A moment hierarchy for spins 5/2 on a polyhedron of 12 quadrilaterals

All 14 sites have spin s = 5/2. H = Σ J Sᵢ·Sⱼ over 24 bonds:
J = 1 on the path 1–2–…–14, 1–4, 1–8, 2–7, 3–6, 4–13, 5–10, 5–14, 6–9, 8–13, 9–12, 11–14
It has 7.8×10¹⁰ states and 12 site symmetries. Enclose its ground-state energy E₀.

Bounds are rounded outwards (lower ones down, upper ones up). Gaps and percentages come from the printed bounds.

Luttinger–Tisza. As a matrix, J + diag(μ) ⪰ 0 for μ = 3 on {1,2,3,7,10,11,12,14} and 4 on {4,5,6,8,9,13}. Then H + ½Σ μSᵢ² is a sum of squares, and E₀ ≥ −½Σ μ s(s+1) = −½(8×3×8.75 + 6×4×8.75) ≥ −210.00. With s² instead, unentangled states have ⟨H⟩ ≥ −150.00.

Or split H into solvable pieces and their symmetry images, and add up the minima. S(A) sums the spins on the sites A:
  0.5 S₄·S(1,3,5,13) ≥ −0.5×(5/2)×(10 + 1) = −13.75 [6 images]
  0.5 S₁·S(2,4,8) ≥ −0.5×(5/2)×(15/2 + 1) = −10.625 [6 images]
  0.5 S₂·S(1,3,7) ≥ −0.5×(5/2)×(15/2 + 1) = −10.625; likewise S₁₁·S(10,12,14)
Pairs in several pieces get their full J: 2×0.5 = 1 on 1–2, 1–4, 4–5 (and pairs equivalent by symmetry). So E₀ ≥ −6×13.75 − 6×10.625 − 2×10.625 = −167.5. Luttinger–Tisza's optimum would make 0.5 S₄·S(1,3,5,13) ≈ −17.5, below its minimum.

From above, couple spins of sizes a and b to c (a ⊗ b → c), step by step. In a coupled state Sᵢ acts as gᵢS(A) (projection theorem), with g = 1 at first. Joining A to B adds the energy K times the product S(A)·S(B), where K = Σ J gᵢgⱼ over the bonds between them:
  Align S(1,3,7) to 15/2: g = 1/3.
  Align S(4,8) to 5: g = 1/2.
  Align S(5,9) to 5: g = 1/2.
  Align S(10,12,14) to 15/2: g = 1/3.
  S(10,12,14) with S₁₁, 15/2 ⊗ 5/2 → 5: product (30 − 63.75 − 8.75)/2 = −21.25, K = 3×1×(1/3) = 1, energy −21.25; g scales by (63.75 − 21.25)/30 = 17/12 and −5/12.
  S(4,8) with S(10,11,12,14), 5 ⊗ 5 → 10: product (110 − 30 − 30)/2 = 25, K = 0, energy 0; g scales by 1/2 and 1/2.
  S(4,8,10,11,12,14) with S₁₃, 10 ⊗ 5/2 → 15/2: product (63.75 − 110 − 8.75)/2 = −27.5, K = 2×1×(1/4) + 2×1×(17/72) = 35/36, energy −1925/72; g scales by (110 − 27.5)/63.75 = 22/17 and −5/17.
  S(4,8,10…14) with S₆, 15/2 ⊗ 5/2 → 10: product (110 − 63.75 − 8.75)/2 = 18.75, K = 0, energy 0; g scales by (63.75 + 18.75)/110 = 3/4 and 1/4.
  S(4,6,8,10…14) with S(5,9), 10 ⊗ 5 → 5: product (30 − 110 − 30)/2 = −55, K = 2×1×(33/136)×(1/2) + 2×1×(1/4)×(1/2) + 4×1×(11/48)×(1/2) = 97/102, energy −5335/102; g scales by (110 − 55)/30 = 11/6 and −5/6.
  S₂ with S(4,5,6,8…14), 5/2 ⊗ 5 → 15/2: product (63.75 − 8.75 − 30)/2 = 12.5, K = 0, energy 0; g scales by (8.75 + 12.5)/63.75 = 1/3 and 2/3.
  S(1,3,7) with S(2,4,5,6,8…14), 15/2 ⊗ 15/2 → 0: product (0 − 63.75 − 63.75)/2 = −63.75, K = 3×1×(1/3)×(1/3) + 4×1×(121/408)×(1/3) + 2×1×(11/36)×(1/3) = 428/459, energy −535/9.
So E₀ ≤ −21.25 − 1925/72 − 5335/102 − 535/9 < −159.73, with S = 0.

Matrix-product states of spin 0 keeping 10, 30, 100 and 300 multiplets (10 s) certify E₀ ≤ −162.81, −163.52, −163.5471 and −163.5469. From below, minimize ⟨H⟩ over moments that obey ⟨O†O⟩ ≥ 0 for O in a growing span of operators, and two commutator conditions that any ground state meets. Quadratics are Sᵢ·Sⱼ, Sᵢ×Sⱼ and the symmetric traceless tensors SᵢᵃSⱼᵇ (also with i = j). Gaps are relative to the best trial energy, −163.5471:
  the identity and the 14 spins, which is Luttinger–Tisza with the best μ (15 moments, <0.1 s): E₀ ≥ −210.00, gap 28%
  + quadratics on the 24 bonds (130 moments, <0.1 s): E₀ ≥ −164.40, gap 0.52%
  + quadratics on 60 pairs within distance 2 (372 moments, 0.2 s): E₀ ≥ −163.75, gap 0.12%
  + quadratics on all 91 pairs (444 moments, 0.4 s): E₀ ≥ −163.72, gap 0.11%
  + ⟨[H, Sᵢ·Sⱼ×Sₖ]⟩ = 0 (444 moments, 0.3 s): no gain at this precision
  + ⟨[O†, [H, O]]⟩ ≥ 0 (444 moments, 1 s): E₀ ≥ −163.67, gap 0.075%
  + Sᵢ(Sⱼ·Sₖ) and Sᵢ·Sⱼ×Sₖ on connected sites (2391 moments, 7 s): E₀ ≥ −163.5567, gap 0.0059%
So −11.68263 ≤ E₀/14 ≤ −11.68193. Entanglement gains at least −150 + 163.5471 = 13.5471, and the enclosure's width, 0.0096, is 0.071% of that.

The quadratics gain 46.28 in reaching −163.72. That bound falls to −167.19 (7% of the gain lost) without Sᵢ·Sⱼ, falls to −194.78 (67% of the gain lost) without Sᵢ×Sⱼ and barely changes without the tensors.

Uncertified mean ⟨Sᵢ·Sⱼ⟩ in the last relaxation (trial state in brackets), for 67 of the 91 pairs:
  distance 1: −6.98 (−6.98) on 6 pairs like 1–2, −6.83 (−6.83) on 12 pairs like 1–4, −6.62 (−6.62) on 6 pairs like 4–5
  distance 2: 6.13 (6.13) on 6 pairs like 1–3, 5.89 (5.89) on 12 pairs like 1–5, 5.99 (5.99) on 6 pairs like 1–13, 6.05 (6.05) on 6 pairs like 2–4
  distance 3: −6.04 (−6.04) on 6 pairs like 1–6
  distance 4: 5.64 (5.64) on 6 pairs like 1–11
  distance 5: −5.51 (−5.52) on 2–11
The pieces' gap of 2.4% arises as the trial state's unrounded correlations give 0.5 S₄·S(1,3,5,13) ≈ −13.45 against −13.75, 0.5 S₁·S(2,4,8) ≈ −10.32 against −10.625 and 0.5 S₂·S(1,3,7) ≈ −10.46 against −10.625.

With ⟨H⟩ at most the trial energy, quadratics and commutators certify that in any ground state ⟨Sᵢ·Sⱼ⟩, averaged over the 6 pairs like 4–5, is in [−6.65, −6.58], below the unentangled limit −6.25. Likewise S(S+1) ≤ 0.6, so the total spin is 0. As no loop is frustrated, Lieb–Mattis agrees.